The Neumann gap of a polyomino of 25 squares

· · · A B C · ·
· D E F G H · ·
· I J K L M · ·
N O P Q R S T U
· · V W X Y · ·

With ∂ψ/∂n = 0 on the boundary of these 25 unit squares, the continuum −∇² has λ₁ = 0. Bound λ₂. Does the Payne–Weinberger bound for convex regions survive?

Bounds are rounded outwards (lower ones down, upper ones up). Widths come from the printed bounds.

Let m be the mean of ψ on a square. Over adjacent pairs, Σ(m − m′)² ≤ ∫|∇ψ|², and the variance within the squares is at most ∫|∇ψ|²/π². Adding the variances between and within them gives 1/λ₂ ≤ 1/a + 1/π², where a is the gap of the squares' graph Laplacian.

Dropping BG, CH, DI, EJ, GL, HM, OP, PQ, QR, RS, VW, WX and XY leaves a tree. Join every pair of squares by its path. By Cauchy–Schwarz, 25/a is at most the largest total length of the paths through one link.

link | smaller side | sizes | each side's summed distances to it | total length
KL | LMRSTUXY | 8, 17 | 16, 38 | 8×17 + 17×16 + 8×38 = 712
FK | ABCDEFGH | 8, 17 | 12, 42 | 8×17 + 17×12 + 8×42 = 676
JK | IJNOPV | 6, 19 | 9, 47 | 6×19 + 19×9 + 6×47 = 567
LM | MSTUY | 5, 20 | 8, 58 | 5×20 + 20×8 + 5×58 = 550
MS | STUY | 4, 21 | 4, 78 | 4×21 + 21×4 + 4×78 = 480
IJ | INO | 3, 22 | 3, 69 | 3×22 + 22×3 + 3×69 = 339
AF | ABC | 3, 22 | 3, 65 | 3×22 + 22×3 + 3×65 = 327
ST | TU | 2, 23 | 1, 100 | 2×23 + 23×1 + 2×100 = 269
IO | NO | 2, 23 | 1, 91 | 2×23 + 23×1 + 2×91 = 251
AB | BC | 2, 23 | 1, 87 | 2×23 + 23×1 + 2×87 = 243
JP | PV | 2, 23 | 1, 72 | 2×23 + 23×1 + 2×72 = 213
EF | DE | 2, 23 | 1, 68 | 2×23 + 23×1 + 2×68 = 205
FG | GH | 2, 23 | 1, 68 | 2×23 + 23×1 + 2×68 = 205
LR | RX | 2, 23 | 1, 68 | 2×23 + 23×1 + 2×68 = 205
KQ | QW | 2, 23 | 1, 59 | 2×23 + 23×1 + 2×59 = 187
TU | U | 1, 24 | 0, 123 | 24 + 123 = 147
NO | N | 1, 24 | 0, 114 | 24 + 114 = 138
BC | C | 1, 24 | 0, 110 | 24 + 110 = 134
SY | Y | 1, 24 | 0, 102 | 24 + 102 = 126
PV | V | 1, 24 | 0, 95 | 24 + 95 = 119
DE | D | 1, 24 | 0, 91 | 24 + 91 = 115
GH | H | 1, 24 | 0, 91 | 24 + 91 = 115
RX | X | 1, 24 | 0, 91 | 24 + 91 = 115
QW | W | 1, 24 | 0, 82 | 24 + 82 = 106

So a ≥ 25/712 and λ₂ ≥ 0.0349. The full Laplacian has the diagonal (2, 3, 2, 2, 3, 4, 4, 3, 3, 4, 4, 4, 3, 1, 3, 4, 4, 4, 4, 2, 1, 2, 3, 3, 2). With 0.23 taken off it, the pivots are 1.77, 2.21, 1.32, 1.77, 2.21, 2.56, 2.45, 1.14, 2.02, 2.31, 2.28, 1.93, −0.038, 0.770, 11.6, 6.83, 4.62, 3.77, 3.23, 1.46, 0.085, 1.31, 1.72, 2.05, 0.028. Only M's is negative, so a > 0.23 and λ₂ ≥ 0.224. From above, try a bilinear ψ with these corner values:

  ·   ·   ·  −2  −1   1   2   ·   ·
  · −10  −9  −4  −1   2   3   ·   ·
  · −11  −9  −5   0   4   5   ·   ·
−15 −12  −9  −5   1   6  11  20  23
−14 −13  −8  −4   1   7  12  20  23
  ·   ·  −5  −3   2   7   9   ·   ·

Summed from A to Y, ∫|∇ψ|² = (34 + 40 + 12 + 16 + 124 + 100 + 88 + 30 + 40 + 96 + 184 + 136 + 166 + 28 + 100 + 102 + 184 + 184 + 156 + 436 + 54 + 82 + 156 + 184 + 96)/6 = 1414/3, ∫ψ² = (160 + 22 + 150 + 3430 + 1702 + 274 + 100 + 456 + 3802 + 1812 + 274 + 340 + 1600 + 6574 + 4018 + 1572 + 202 + 598 + 2994 + 9148 + 16668 + 940 + 114 + 742 + 2802)/36 = 30247/18 and ∫ψ = 1/2. Without its mean, ψ gives λ₂ ≤ 0.281. On triangles of diameter h, Crouzeix–Raviart elements with Liu's correction, and conforming linear ones, give these lower and upper bounds:

h | edges | lower | upper | width/upper | time
1 | 163 | 0.243 | 0.278 | 13% | 10 ms
1/2 | 626 | 0.253 | 0.267 | 5.2% | 20 ms
1/4 | 2452 | 0.2574 | 0.2625 | 1.9% | 40 ms
1/8 | 9704 | 0.2589 | 0.2609 | 0.77% | 0.5 s (also bounding λ₃ to λ₆)

The farthest corners are 8 apart across and 1 in height. For a convex region, Payne and Weinberger would give λ₂ ≥ π²/65 ≥ 0.151. Here it happens to hold, since λ₂ ≥ 0.2589.